N-representability conditions along a potential curve: starting from 6 electrons in 5 orbitals of the molecule C=C(N)CC

We compare three geometries.
A. The molecule C₄H₉N (SMILES C=C(N)CC, with its heavy atoms numbered from the left). Bond lengths in Å: C1–C2 1.33; C2–C4 1.50.
B. The molecule C₄H₉N, with its C2–C4 bond stretched from 1.50 to 2.10 Å. Bond lengths in Å: C1–C2 1.33.
C. The molecule C₄H₉N, with its C2–C4 bond stretched from 1.50 to 3.10 Å. Bond lengths in Å: C1–C2 1.33.

We keep 6 electrons in 5 localized RHF/6-31G* orbitals, and freeze the other 34. Filled in the mean field: 1 = sp(N), 2 = π(C1–C2), 3 = σ(C2–C4). Empty: 4 = σ*(C2–C4), 5 = π*(C1–C2).

H = Σ h_pq E_pq + ½ Σ (pq|rs)(E_pq E_rs − δ_qr E_ps), where E_pq = a_p†a_q + b_p†b_q, and a and b annihilate up and down electrons. Our bounds are for this finite model, defined by these rounded integrals, with h_pq = h_qp, (pq|rs) = (qp|rs) = (rs|pq) and all others zero. Repulsion integrals under 8 were replaced by their mean field. All energies are in millihartree. H leaves out the nuclear repulsion and the frozen electrons' energy, which change with the geometry, so only the gaps can be compared between geometries. Each integral is given at A/B/C.
h11 = −2179/−2135/−2091, h22 = −2023/−1951/−1883, h33 = −2707/−2146/−1795, h44 = −1700/−1711/−1509, h55 = −1856/−1762/−1691, h12 = 136/131/125, h13 = −6/−8/−9, h14 = 0/8/13, h15 = −21/−9/−5, h23 = 2/−1/−15, h24 = 0/0/19, h25 = 297/255/229, h34 = −226/−302/−394, h45 = 2/4/2
(11|11) = 659/658/659, (11|22) = 255/256/255, (11|33) = 276/254/235, (11|44) = 275/252/219, (11|55) = 312/312/313, (22|22) = 460/462/463, (22|33) = 354/316/288, (22|44) = 352/310/258, (22|55) = 455/455/454, (33|33) = 719/538/422, (33|44) = 649/516/402, (33|55) = 416/361/329, (44|44) = 640/540/441, (44|55) = 414/356/293, (55|55) = 496/492/492
(15|15) = 35/36/36, (23|23) = 14/12/12, (24|24) = 10/9/0, (25|25) = 126/128/127, (34|34) = 153/158/163, (35|35) = 24/22/23, (45|45) = 23/18/15
(11|12) = −12/−12/−11, (11|14) = 0/−8/−13, (11|15) = −92/−94/−94, (11|25) = −54/−54/−54, (11|34) = 41/55/68, (22|15) = 41/42/42, (22|23) = 0/0/9, (22|24) = 0/0/−10, (22|25) = 13/14/16, (22|34) = 70/86/101, (33|12) = −22/−18/−16, (33|15) = 29/23/21, (33|25) = −110/−88/−76, (33|34) = 14/28/55, (44|12) = −22/−18/−13, (44|15) = 28/22/15, (44|24) = 0/0/8, (44|25) = −107/−86/−62, (44|34) = 0/0/−18, (55|12) = −8/−8/−9, (55|15) = 36/36/36, (55|23) = 0/0/8, (55|24) = 0/0/−9, (55|25) = −34/−30/−32, (55|34) = 95/112/129
(12|25) = 26/27/27, (12|34) = −8/−9/−10, (15|34) = 10/12/13, (23|24) = 11/9/0, (23|34) = 0/0/9, (23|35) = −18/−15/−15, (23|45) = −16/−13/−12, (24|35) = −14/−12/−10, (24|45) = −15/−12/−8, (25|34) = −39/−43/−46, (35|45) = 22/19/17

We want one set of conditions that bounds the energy E of the lowest singlet well at all three geometries. Which are needed where? The variational 2-RDM (two-electron reduced density matrix) lower bound, or bootstrap, is a semidefinite program. Its unknowns are the one- and two-body moments (expectation values), and it minimizes ⟨H⟩ under conditions that the true state meets. The moments that it finds, the minimizer, need not be those of any state. They can be taken real, and averaged over spin rotations. We start with the sum rules ⟨N⟩ = 6, ⟨E_pq N⟩ = 6⟨E_pq⟩ and ⟨S²⟩ = 0, and with ⟨O†O⟩ ≥ 0 for every O that removes two electrons (the P condition), adds two (Q) or moves one (G). At each step we try further conditions, going on to larger ones, up to a limit, if none gains much. We shortlist them by their results, and from that list keep the cheapest that lowers the largest gap at least nine tenths as much as the best.

For orbital 1, say, α1 = a1†a1, β1 = b1†b1, α1′ = 1 − α1, n1 = E11, m1 = 2 − n1, S1 is its spin, and z1 and d1 project on zero and double occupation. Numbers are computed in floating point unless they are called proved. Proved bounds are rounded outwards. Unproved energies and gains can be off by 1 in their last digit, as we round them so that they add up. Working uses the printed numbers, an expectation value given without working uses the unrounded moments, and a 0 may be a small number rounded.

The upper bounds come from trial states. Their main configurations are given as the number of electrons in each orbital, with their weights rounded down.
At A, the lowest singlet eigenvector is at −8504.788, with 22200 96.3%, 20202 2.6%, 22020 0.58%, 21111 0.17%, 21201 0.06%, 02202 0.05%.
At B, the lowest singlet eigenvector is at −7582.732, with 22200 93.3%, 22020 2.9%, 20202 2.8%, 21111 0.48%, 20022 0.10%, 21201 0.07%.
At C, the lowest singlet eigenvector is at −6992.911, with 22200 84.5%, 22020 10.1%, 20202 2.6%, 21111 0.98%, 22110 0.75%, 20022 0.39%.

Step 1. P, Q and G leave gaps of 1.467, 2.461 and 4.215.

We look at A. We show a few of the moments, rounded, in units of 10⁻⁵. We mostly pick ones that differ a lot from the trial state's, or that a test below depends on.
moment | meaning | trial state | minimizer
m2m3 | holes in π(C1–C2) times holes in σ(C2–C4) | 259 | 796
m2n4 | holes in π(C1–C2) times electrons in σ*(C2–C4) | 264 | 791
m3n4 | holes in σ(C2–C4) times electrons in σ*(C2–C4) | 2606 | 2965
m3n5 | holes in σ(C2–C4) times electrons in π*(C1–C2) | 324 | 837
n4n5 | electrons in σ*(C2–C4) times electrons in π*(C1–C2) | 272 | 837
E43² | a pair from σ(C2–C4) to σ*(C2–C4) | −15481 | −16331
E42E53 | electrons from π(C1–C2) to σ*(C2–C4) and from σ(C2–C4) to π*(C1–C2) | 1739 | 3268
Against the trial state, the minimizer changes the terms of H that move no electrons by +1.80. Among the others, it saves most on moving a pair from σ(C2–C4) to σ*(C2–C4) (−1.30), then two electrons from π(C1–C2) and σ(C2–C4) to σ*(C2–C4) and π*(C1–C2) (−0.82), then a pair from π(C1–C2) to π*(C1–C2) (−0.74).
With K = n4 + n5 electrons excited, ⟨K(K − 1)⟩/⟨K⟩ would be 1 for double excitations alone. It is 1.01 in the trial state and 1.19 in the minimizer, whose excitations come in larger bunches.

To find the numbered tests, we scan thousands of simple inequalities at the minimizer, and pick a few that it breaks, favouring short ones with a large estimated gain. For contrast, we sometimes add one that it meets.

(1) X = m3 + n5 − m2 − n4 takes integer values, so X² ≥ X.
⟨X⟩ = ⟨m3 + n5 − m2 − n4⟩ = 1524 + 5949 − 5768 − 1523 = 182
⟨X²⟩ = ⟨m2 + m3 + n4 + n5 + 2 z2 + 2 z3 + 2 d4 + 2 d5 − 2 m2m3 + 2 m2n4 − 2 m2n5 − 2 m3n4 + 2 m3n5 − 2 n4n5⟩ = 5768 + 1524 + 1523 + 5949 + 2(2791) + 2(720) + 2(722) + 2(2900) − 2(796) + 2(791) − 2(11409) − 2(2965) + 2(837) − 2(837) = 272
⟨½X(X − 1)⟩ = ½(272) − ½(182) = 45, so it holds. The trial state gives 143.

Erdahl's T2 condition is ⟨O†O + OO†⟩ ≥ 0 for any sum O of products of a creator followed by two annihilators. The three-body terms cancel.
(2) This tests the amplitude for moving two electrons from π(C1–C2) and σ*(C2–C4) to σ(C2–C4) and π*(C1–C2) with the T2 operators u = a2†a3a4, v = b5†a4b4 and w = b3†b2a4, writing (u,v) for ⟨u†v + vu†⟩.
(u,u) = ⟨α2′α3α4 + α2α3′α4′⟩ = ⟨½ m3 − ¼ m2m3 + ¼ m2n4 − ¼ m3n4 − ⅓ S2·S3 − ⅓ S2·S4 + ⅓ S3·S4⟩ = ½(1524) − ¼(796) + ¼(791) − ¼(2965) − ⅓(−61) − ⅓(58) + ⅓(−60) = 0.5
(v,v) = ⟨α4β4β5′ + α4′β4′β5⟩ = ⟨½ n5 + d4 − ½ n4n5⟩ = ½(5949) + 722 − ½(837) = 3278
(w,w) = ⟨β2β3′α4 + β2′β3α4′⟩ = ⟨½ m2 − ¼ m2m3 − ¼ m2n4 + ¼ m3n4 − ⅓ S2·S3 − ⅓ S2·S4 + ⅓ S3·S4⟩ = ½(5768) − ¼(796) − ¼(791) + ¼(2965) − ⅓(−61) − ⅓(58) + ⅓(−60) = 3209.5
(u,v) = ⟨−a3†b5†b4a2⟩ = ⟨−⅓ E32E54 − ⅙ E52E34⟩ = −⅓(2457) − ⅙(−1622) ≈ −549
(u,w) = ⟨a3†b3†b2a2⟩ = ⟨½ E32²⟩ = ½(499) = 249.5
(v,w) = ⟨−b2†b5†b4b3⟩ = ⟨−⅙ E23E54 + ⅙ E53E24⟩ = −⅙(72) + ⅙(71) ≈ −0.2
For O = 15u + 2v − w, (O,O) = 225(0.5) + 4(3278) + 3209.5 + 60(−549) − 30(249.5) − 4(−0.2) ≈ −23990, which is impossible. The trial state gives 2265.

We look at B. The unit is now 10⁻⁴.
moment | meaning | trial state | minimizer
z3 | σ(C2–C4) empty | 307 | 336
m2m3 | holes in π(C1–C2) times holes in σ(C2–C4) | 95 | 244
n4n5 | electrons in σ*(C2–C4) times electrons in π*(C1–C2) | 99 | 256
E32E54 | electrons from π(C1–C2) to σ(C2–C4) and from σ*(C2–C4) to π*(C1–C2) | 458 | 585
E52E43 | electrons from π(C1–C2) to π*(C1–C2) and from σ(C2–C4) to σ*(C2–C4) | 926 | 1084
Against the trial state, the minimizer changes the terms of H that move no electrons by +3.21. Among the others, it saves most on moving two electrons from π(C1–C2) and σ(C2–C4) to σ*(C2–C4) and π*(C1–C2) (−1.71), then a pair from π(C1–C2) to π*(C1–C2) (−1.68), then a pair from σ(C2–C4) to σ*(C2–C4) (−1.63).
⟨K(K − 1)⟩/⟨K⟩ is 1.32, against 1.06 in the trial state.

(3) This tests the amplitude for moving two electrons from π(C1–C2) and σ*(C2–C4) to σ(C2–C4) and π*(C1–C2) with the T2 operators u = b3†a3a4 and v = b2†a3a5.
(u,u) = ⟨α3β3′α4 + α3′β3α4′⟩ = ⟨½ m3 − z3 + ⅔ S3·S4⟩ = ½(695) − 336 + ⅔(−16) ≈ 0.8
(v,v) = ⟨β2′α3α5 + β2α3′α5′⟩ = ⟨½ m3 − ¼ m2m3 + ¼ m2n5 − ¼ m3n5 + ⅓ S2·S3 + ⅓ S2·S5 + ⅓ S3·S5⟩ = ½(695) − ¼(244) + ¼(1375) − ¼(253) + ⅓(−15) + ⅓(−17) + ⅓(13) ≈ 561
(u,v) = ⟨−a5†b3†b2a4⟩ = ⟨−⅓ E32E54 − ⅙ E52E34⟩ = −⅓(585) − ⅙(−372) = −133
For O = 6u + v, (O,O) = 36(0.8) + 561 + 12(−133) ≈ −1006, which is impossible. The trial state gives 7.9.

We look at C.
moment | meaning | trial state | minimizer
d5 | π*(C1–C2) doubly occupied | 328 | 406
S2·S3 | spin correlation of π(C1–C2) and σ(C2–C4) | −73 | −19
S4·S5 | spin correlation of σ*(C2–C4) and π*(C1–C2) | −73 | −22
E52² | a pair from π(C1–C2) to π*(C1–C2) | −3447 | −3729
E32E54 | electrons from π(C1–C2) to σ(C2–C4) and from σ*(C2–C4) to π*(C1–C2) | 915 | 1074
Against the trial state, the minimizer changes the terms of H that move no electrons by +5.16. Among the others, it saves most on moving a pair from π(C1–C2) to π*(C1–C2) (−3.57), then two electrons from π(C1–C2) and σ(C2–C4) to σ*(C2–C4) and π*(C1–C2) (−2.30), then a pair from σ(C2–C4) to σ*(C2–C4) (−1.57).
⟨K(K − 1)⟩/⟨K⟩ is 1.28, against 1.08 in the trial state.

(4) This tests the amplitude for moving two electrons from π(C1–C2) and σ*(C2–C4) to σ(C2–C4) and π*(C1–C2) with the T2 operators u = b5†a2a5, v = b1†a1a2 and w = b4†a3a5.
(u,u) = ⟨α2α5β5′ + α2′α5′β5⟩ = ⟨½ n5 − d5 + ⅔ S2·S5⟩ = ½(858) − 406 + ⅔(−26) ≈ 5.7
(v,v) = ⟨α1β1′α2 + α1′β1α2′⟩ = ⟨½ m1 − z1 + ⅔ S1·S2⟩ = ½(34) − 9 + ⅔(−6) = 4
(w,w) = ⟨α3β4′α5 + α3′β4α5′⟩ = ⟨½ n5 + ¼ m3n4 − ¼ m3n5 − ¼ n4n5 + ⅓ S3·S4 + ⅓ S3·S5 + ⅓ S4·S5⟩ = ½(858) + ¼(4565) − ¼(535) − ¼(545) + ⅓(−74) + ⅓(15) + ⅓(−22) ≈ 1273
(u,v) = ⟨a1†b5†b1a5⟩ = ⟨−⅔ S1·S5⟩ = −⅔(−1) ≈ 0.7
(u,w) = ⟨−a3†b5†b4a2⟩ = ⟨−⅓ E32E54 − ⅙ E52E34⟩ = −⅓(1074) − ⅙(−556) ≈ −265
(v,w) = 0
For O = 5u − 2v + w, (O,O) = 25(5.7) + 4(4) + 1273 − 20(0.7) + 10(−265) − 4(0) = −1232.5, which is impossible. The trial state gives 168.

T1 is like T2, but for products of three annihilators. T2′ extends T2 by letting each of its two squares add its own single annihilators, on any of the same orbitals, to O. Braces limit O to some orbitals. Three sets in braces give the orbitals for each of O's three factors. Doublet or quartet limits O to that spin.
A condition's cost is its number of Lagrange multipliers: one for an equation or inequality, and r(r + 1)/2 for each spin block with r rows, which makes 1000 for P, Q and G. Its gain is the rise in the bound when we add it and solve again.
To search for good orbitals for a type of condition, we estimate the gains of many choices at one geometry, solve with up to three of the most promising, and list the best at that geometry. Other candidates may just take the orbitals of a numbered test. In all we solve with 18 conditions, and list 10.
condition | cost | gain at A | gain at B | gain at C | largest gap
(4) alone | 1 | 0.292 | 0.977 | 1.416 | 2.799
(2) with any coefficients | 6 | 1.077 | 1.210 | 0.586 | 3.629
(4) with any coefficients | 6 | 0.474 | 1.032 | 1.453 | 2.762
T2 on {2,5}†{3}{3,4} | 24 | 0.684 | 1.189 | 1.042 | 3.173
T1 on {3,4,5} | 37 | 0.361 | 0.357 | 0.316 | 3.899
T1 on {2,3,4} | 37 | 0.233 | 0.128 | 0.435 | 3.780
(3) for every choice of orbitals | 120 | 0.623 | 1.201 | 1.353 | 2.862
T2′ on {2,4,5}†{4}{3,4} | 159 | 0.689 | 1.301 | 2.013 | 2.202
quartet T2 on {2,3,5}†{2,4,5}{3,4,5} | 171 | 1.140 | 1.800 | 3.157 | 1.058
T2 on {2,5}†{2,5}{3,4} | 172 | 0.689 | 1.336 | 2.538 | 1.677
We keep quartet T2 on {2,3,5}†{2,4,5}{3,4,5}, and the gaps become 0.327, 0.661 and 1.058.

Step 2. The largest gap is at C.
moment | meaning | trial state | minimizer
m1 | holes in sp(N) | 25 | 48
m2m3 | holes in π(C1–C2) times holes in σ(C2–C4) | 276 | 212
n4n5 | electrons in σ*(C2–C4) times electrons in π*(C1–C2) | 285 | 252
E51E34 | electrons from sp(N) to π*(C1–C2) and from σ*(C2–C4) to σ(C2–C4) | 80 | 169
E52E43 | electrons from π(C1–C2) to π*(C1–C2) and from σ(C2–C4) to σ*(C2–C4) | 975 | 1117

(5) This tests the amplitude for moving an electron from σ(C2–C4) to σ*(C2–C4) with the T1 operators u = b3a4a5, v = a3b3a5 and w = a1a4b4.
(u,u) = ⟨β3α4α5 + β3′α4′α5′⟩ = ⟨½ m3 − ¼ m3n4 − ¼ m3n5 + ¼ n4n5 − ⅓ S3·S4 − ⅓ S3·S5 + ⅓ S4·S5⟩ = ½(2307) − ¼(4429) − ¼(236) + ¼(252) − ⅓(−66) − ⅓(8) + ⅓(−79) ≈ 43
(v,v) = ⟨α3β3α5 + α3′β3′α5′⟩ = ⟨½ n5 + z3 − ½ m3n5⟩ = ½(807) + 1058 − ½(236) = 1343.5
(w,w) = ⟨α1α4β4 + α1′α4′β4′⟩ = ⟨½ m1 + d4 − ½ m1n4⟩ = ½(48) + 1064 − ½(45) = 1065.5
(u,v) = ⟨a4†a3β3′ − a4†a3α5⟩ = ⟨½ E43m3 − ⅙ E43n5 + ⅙ E53E45⟩ = ½(428) − ⅙(−138) + ⅙(5) ≈ 238
(u,w) = ⟨−a5†b3†b4a1⟩ = ⟨−⅙ E31E54 − ⅓ E51E34⟩ = −⅙(47) − ⅓(169) ≈ −64
(v,w) = 0
For O = 17u − 3v + w, (O,O) = 289(43) + 9(1343.5) + 1065.5 − 102(238) + 34(−64) − 6(0) = −868, which is impossible. The trial state gives 1076. Mixing in 868/1944 ≈ 45% of the trial state would repair it, so alone it can close at most that much of the gap.

We can ask that a few orbitals have a positive reduced density matrix, with only the electron numbers and spins that the other orbitals can complete. Its higher moments are new unknowns, shared with any other condition on those orbitals.
We solve with 23 conditions, and list 12. From a long list like this one we also drop some at random, but never the best of all at that geometry.
condition | cost | gain at A | gain at B | gain at C | largest gap
(5) alone | 1 | 0.000 | 0.000 | 0.012 | 1.046
quartet T2 on {4}†{1,2,5}{2,3,4,5} | 45 | 0.043 | 0.033 | 0.030 | 1.028
T2′ on {5}†{4}{3,4} | 46 | 0.000 | 0.000 | 0.000 | 1.058
density matrix of {3,4,5} | 91 | 0.132 | 0.057 | 0.139 | 0.919
T1 on {2,4}{2,3,4}{2,4,5} | 115 | 0.097 | 0.081 | 0.041 | 1.017
T2′ on {2,4}†{4}{1,2,4} | 146 | 0.045 | 0.004 | 0.000 | 1.058
T1 on {1,3,4,5} | 220 | 0.111 | 0.043 | 0.127 | 0.931
T1 on {1,4}{3,4}{2,3,4,5} | 238 | 0.121 | 0.098 | 0.156 | 0.902
density matrices of {1,2,5}, {2,3,4}, {2,4,5} and {3,4,5} | 364 | 0.186 | 0.241 | 0.345 | 0.713
density matrix of {2,3,4,5} | 475 | 0.289 | 0.492 | 0.803 | 0.255
T2′ on {1,2,3,4,5}†{4,5}{4,5} | 480 | 0.155 | 0.258 | 0.173 | 0.885
all of T1 | 875 | 0.253 | 0.385 | 0.623 | 0.435
We keep the density matrix of {2,3,4,5}, and the gaps become 0.038, 0.169 and 0.255.

The non-parallelity error, the largest gap less the smallest, has gone from 2.748 to 0.217. For comparison, P, Q and G would leave 0.074, 0.277 and 0.444 with all of T1 at a cost of 875, or 0.005, 0.040 and 0.073 with all of T2′ at a cost of 10455.

For the conditions that we kept, the Lagrange multipliers write H as a constant plus terms with nonnegative expectation values (a sum-of-squares certificate, too long to print). Rounding them and the trial states, checking in exact arithmetic and rounding the result outwards proves −8504.826 ≤ E(A) ≤ −8504.787, −7582.902 ≤ E(B) ≤ −7582.731 and −6993.167 ≤ E(C) ≤ −6992.911.
Evaluating the certificate in the trial state shows where the remaining gap at C is, rounded so as to add up: 0.003 in P, 0.071 in Q, 0.100 in G and 0.081 in the density matrix of {2,3,4,5}. The other condition has under 0.001.